Testing second-order perturbation theory for a quadratic-plus-quartic potential in two dimensions

(a) A particle in two dimensions has H = −∇² + V with V = r⁴/20 + r² (ħ²/2m = 1). E₀ is its lowest energy with angular momentum ℓ = 2. Let C be the energy through second order in P = r⁴/20. First order is too high and the second-order term is negative, which suggests E₀ ≥ C. Prove or refute this.
(b) As in (a), with V = r⁴/5 + r² and P = r⁴/5.

Bounds are rounded outwards (lower ones down, upper ones up). Gaps and percentages come from the rounded numbers as printed.

(a) Writing ψ = r²e^(2iθ)f(r) makes f a radial function in 6 dimensions, with ∇²f = f″ + 5f′/r and weight r⁵.

Without P the state is φ = e^(−r²/2), at energy 6. Averaging over the normalized φ², ⟨rⁿ⁺²⟩/⟨rⁿ⟩ = (n + 6)/2, so ⟨r²⟩ = 3, ⟨r⁴⟩ = 12, ⟨r⁶⟩ = 60 and ⟨r⁸⟩ = 360. Then the first order is ⟨r⁴/20⟩ = 3/5. The correction gφ solves −∇²g + 2rg′ = 3/5 − r⁴/20, and matching powers gives g = −r⁴/160 − r²/20. The second order is
  ⟨g(P − 3/5)⟩ = ⟨−r⁸/3200 − r⁶/400 + 3r⁴/800 + 3r²/100⟩ = −9/80 − 3/20 + 9/200 + 9/100 = −51/400
so C = 6 + 3/5 − 51/400 = 2589/400 = 6.4725.

For real W(r), integrating ‖f′ + Wf‖² by parts gives H = A†A + U, with A = d/dr + W and U = V + div W − W², where div W = W′ + 5W/r (it is enough to treat f that vanish near r = 0). As A†A ≥ 0, E₀ ≥ inf U, and a number lies under U if the difference can be written with no negative term. With W = kr² + br + a, U = (1/20 − k²)r⁴ − 2bkr³ + (−2ak − b² + 1)r² + (7k − 2ab)r + 6b − a² + 5a/r, and inf U is largest near a = 0.0731, b = 0.944 and k = 0.0939. For W = 7r²/80 + 19r/20 + 3/40,
  div W = 49r/80 + 57/10 + 3/(8r) and W² = 49r⁴/6400 + 133r³/800 + 293r²/320 + 57r/400 + 9/1600
  U = 271r⁴/6400 − 133r³/800 + 27r²/320 + 47r/100 + 9111/1600 + 3/(8r)
  r(U − 649/100) = 271r⁵/6400 − 133r⁴/800 + 27r³/320 + 47r²/100 − 1273r/1600 + 3/8 = (r − 4/3)²[(r − 5/3)²(271r/6400 + 1133/15000) + 2947r²/240000 + 33r/32000] + 71r/129600 + 97/48600 ≥ 0
so E₀ ≥ 649/100 = 6.49. That exceeds C, so the claim is true here.

Upper bound. The mean energy of any trial state is at least E₀. The state f = e^(−ar²/2) has ⟨rⁿ⁺²⟩/⟨rⁿ⟩ = (n + 6)/(2a), and kinetic energy 3a. So ⟨H⟩ = 3a + 3/(5a²) + 3/a, which has a minimum near a = 1.16, and a = 7/6 gives E₀ ≤ 7/2 + 108/245 + 18/7 = 3191/490 < 6.5123.

So 6.4900 ≤ E₀ ≤ 6.5123, a gap of 0.34% of the height above the bottom of the well. Numerically (uncertified) E₀ ≈ 6.50885. On the same scale the lower bound misses it by 0.29%, and the upper by 0.053%. C = 6.4725 lies below the numerical E₀ by 0.56% of that scale.

(b) Without P the state is φ = e^(−r²/2), at energy 6. Averaging over the normalized φ², ⟨rⁿ⁺²⟩/⟨rⁿ⟩ = (n + 6)/2, so ⟨r²⟩ = 3, ⟨r⁴⟩ = 12, ⟨r⁶⟩ = 60 and ⟨r⁸⟩ = 360. Then the first order is ⟨r⁴/5⟩ = 12/5. The correction gφ solves −∇²g + 2rg′ = 12/5 − r⁴/5, and matching powers gives g = −r⁴/40 − r²/5. The second order is
  ⟨g(P − 12/5)⟩ = ⟨−r⁸/200 − r⁶/25 + 3r⁴/50 + 12r²/25⟩ = −9/5 − 12/5 + 18/25 + 36/25 = −51/25
so C = 6 + 12/5 − 51/25 = 159/25 = 6.36.

With W = ar, U = r⁴/5 + (1 − a²)r² + 6a, and inf U is largest near a = 1.37. For W = 4r/3,
  div W = 8 and W² = 16r²/9
  U = r⁴/5 − 7r²/9 + 8
  U − 65/9 = r⁴/5 − 7r²/9 + 7/9 = (7/36)(r² − 2)² + r⁴/180 ≥ 0
so E₀ ≥ 65/9 > 7.2222. That exceeds C, so the claim is true here.

Upper bound. The state f = e^(−ar²/2) has ⟨rⁿ⁺²⟩/⟨rⁿ⟩ = (n + 6)/(2a), and kinetic energy 3a. So ⟨H⟩ = 3a + 12/(5a²) + 3/a, which has a minimum near a = 1.45, and a = 3/2 gives E₀ ≤ 9/2 + 16/15 + 2 = 227/30 < 7.5667.

A more flexible state does better. Take f = (1 + 3r²/10)φ with φ = e^(−9r²/10), so that f′/φ = −27r³/50 − 6r/5. Averaging over the normalized φ², ⟨rⁿ⁺²⟩/⟨rⁿ⟩ = 5(n + 6)/18, so ⟨r²⟩ = 5/3, ⟨r⁴⟩ = 100/27, ⟨r⁶⟩ = 2500/243 and ⟨r⁸⟩ = 25000/729. Then
  norm = ⟨9r⁴/100 + 3r²/5 + 1⟩ = 1/3 + 1 + 1 = 7/3
  kinetic = ⟨729r⁶/2500 + 162r⁴/125 + 36r²/25⟩ = 3 + 24/5 + 12/5 = 51/5
  potential = ⟨9r⁸/500 + 21r⁶/100 + 4r⁴/5 + r²⟩ = 50/81 + 175/81 + 80/27 + 5/3 = 200/27
and E₀ ≤ (51/5 + 200/27)/(7/3) = 2377/315 < 7.5461.

So 7.2222 ≤ E₀ ≤ 7.5461, a gap of 4.3% of the height above the bottom of the well. Numerically (uncertified) E₀ ≈ 7.54465. On the same scale the lower bound misses it by 4.3%, and the upper bounds 7.5667 and 7.5461 by 0.29% and 0.019%. C = 6.36 lies below the numerical E₀ by 16% of that scale.